Is there a gap in a chain of 4 species with biased exchange?

Each site of an infinite chain has the states |0⟩, |1⟩, |2⟩, |3⟩, and H = Σhᵢ, where hᵢ acts on 2 consecutive sites as P₁ + P₂ + P₃ + P₄ + P₅ + P₆ + P₇, with orthogonal projectors on
P₁: |01⟩ − 3|10⟩
P₂: 2|02⟩ − |20⟩
P₃: |03⟩ − 2|30⟩
P₄: 2|12⟩ − 3|21⟩
P₅: 2|13⟩ − |31⟩
P₆: 2|23⟩ − |32⟩
P₇: the span of |11⟩, |22⟩, |33⟩
Bound Δ, the infimum of the positive spectrum over all finite defects and domain walls between zero-energy states.

All bounds are rounded outwards (lower ones down, upper ones up). The percentage width comes from the printed bounds.

The moves conserve the counts N(1), N(2) and N(3). Up to period 3, the repeating pattern on which no term acts is 0.

Upper bounds. H maps a finite defect in such patterns only to other shapes and positions of it, and any positive level among these is at least Δ (z is the Bloch phase per step, tried at ±1). A search of hundreds of defects for low levels gave these examples:
- …000 1 000… only hops, in steps of 1. On it 10H = 10 − 3z − 3z⁻¹. At z = 1 this is 2/5.
- …000 2 000… only hops, in steps of 1. On it 5H = 5 − 2z − 2z⁻¹. At z = 1 this is 1/5.
- …000 23 000… reaches more than 1000 shapes. Keeping 3, 10, 40, 200, 1000 of them, always adding the narrowest neighbour (widths up to 3, 6, 21, 101, 501), and minimizing ⟨H²⟩/⟨H⟩, which ignores zero modes, gives Δ ≤ 0.516, 0.101, 0.0842, 0.0842, 0.0842, the last at z = 1.

On 3 sites, h₁+h₂ splits the strings on which it acts into connected classes. Those with the lowest nonzero levels are:
002 020 200 (and 1 more with this spectrum): [[4,−2,0], [−2,5,−2], [0,−2,1]]/5, eigenvalues 0, 3/5, 7/5
012 021 102 120 201 210: [[53,−60,−39,0,0,0], [−60,194,0,0,−52,0], [−39,0,221,−52,0,0], [0,0,−52,66,0,−60], [0,−52,0,0,39,−39], [0,0,0,−60,−39,207]]/130, characteristic polynomial x(x − 2)(325x² − 650x + 161)², eigenvalues 0, (65 − 2√533)/65 (×2), (65 + 2√533)/65 (×2), 2
022 202 220 (and 5 more with this spectrum): [[9,−2,0], [−2,5,−2], [0,−2,6]]/5, eigenvalues 3/5, 7/5, 2
023 032 203 230 302 320: [[8,−2,−2,0,0,0], [−2,2,0,0,−2,0], [−2,0,2,−2,0,0], [0,0,−2,8,0,−2], [0,−2,0,0,8,−2], [0,0,0,−2,−2,2]]/5, characteristic polynomial x(x − 2)(25x² − 50x + 12)², eigenvalues 0, (5 − √13)/5 (×2), (5 + √13)/5 (×2), 2
112 121 211 (and 1 more with this spectrum): [[17,−6,0], [−6,13,−6], [0,−6,22]]/13, eigenvalues 7/13, 19/13, 2
123 132 213 231 312 321: [[72,−26,−30,0,0,0], [−26,65,0,0,−26,0], [−30,0,97,−26,0,0], [0,0,−26,65,0,−26], [0,−26,0,0,33,−30], [0,0,0,−26,−30,58]]/65, eigenvalues 0, 3/5 (×2), 7/5 (×2), 2

Lower bounds. Let εₘ be the least nonzero level of m consecutive terms with open ends. Terms more than 1 apart commute, so their products are ≥ 0, and ‖h‖ ≤ 1. Squaring the block and adding its translates, as Knabe did, then gives Δ ≥ (mεₘ − 1)/(m − 1), which no length below makes positive. More flexibly, a semidefinite program makes Σᵢⱼhᵢhⱼ/(m − |i − j|) − γΣhᵢ/m + Y⊗1 − 1⊗Y ≥ 0 on the block, where Y acts on the excited states of m − 1 terms, within each class of strings that they connect. Over all translates Y cancels and only distant products are missing, so H² ≥ γH and Δ ≥ γ.
m | largest matrix | εₘ ≥ | in the class of | unknowns in Y | γ | seconds
2 | 6 | 0.2788 | 023 | 9 | fails (≈ −0.44) | 0.04
3 | 24 | 0.1322 | 0023 | 126 | fails (≈ −0.043) | 0.1
4 | 60 | 0.0655 | 00123 | 1413 | 0.0392 | 2
5 | 180 | 0.0427 | 000123 | – | not run | 0.3

What mattered at m = 4. Each version of that inequality is limited by a worst block state (uncertified), whose products at distance 0, 1, … add up to about the best γ, in units of its energy. With Y = 0 it has 12, 39, 38, 11% of its energy on successive terms, whereas Y forces equal shares.
version | % of its energy in the leading parts of h | products by distance | γ
Y = 0 | P₂: 47, P₆: 30, P₄: 15, P₃: 7, the rest: 1 | 1.000, −1.261, 0.025, 0.001 | none
no products beyond distance 1 | P₆: 46, P₂: 27, P₃: 27 | 1.000, −1.151 | none
full | P₆: 40, P₂: 30, P₃: 30 | 1.0000, −1.0719, 0.0889, 0.0223 | 0.0392

So 0.0392 ≤ Δ ≤ 0.0842, a width of 53% of the upper bound.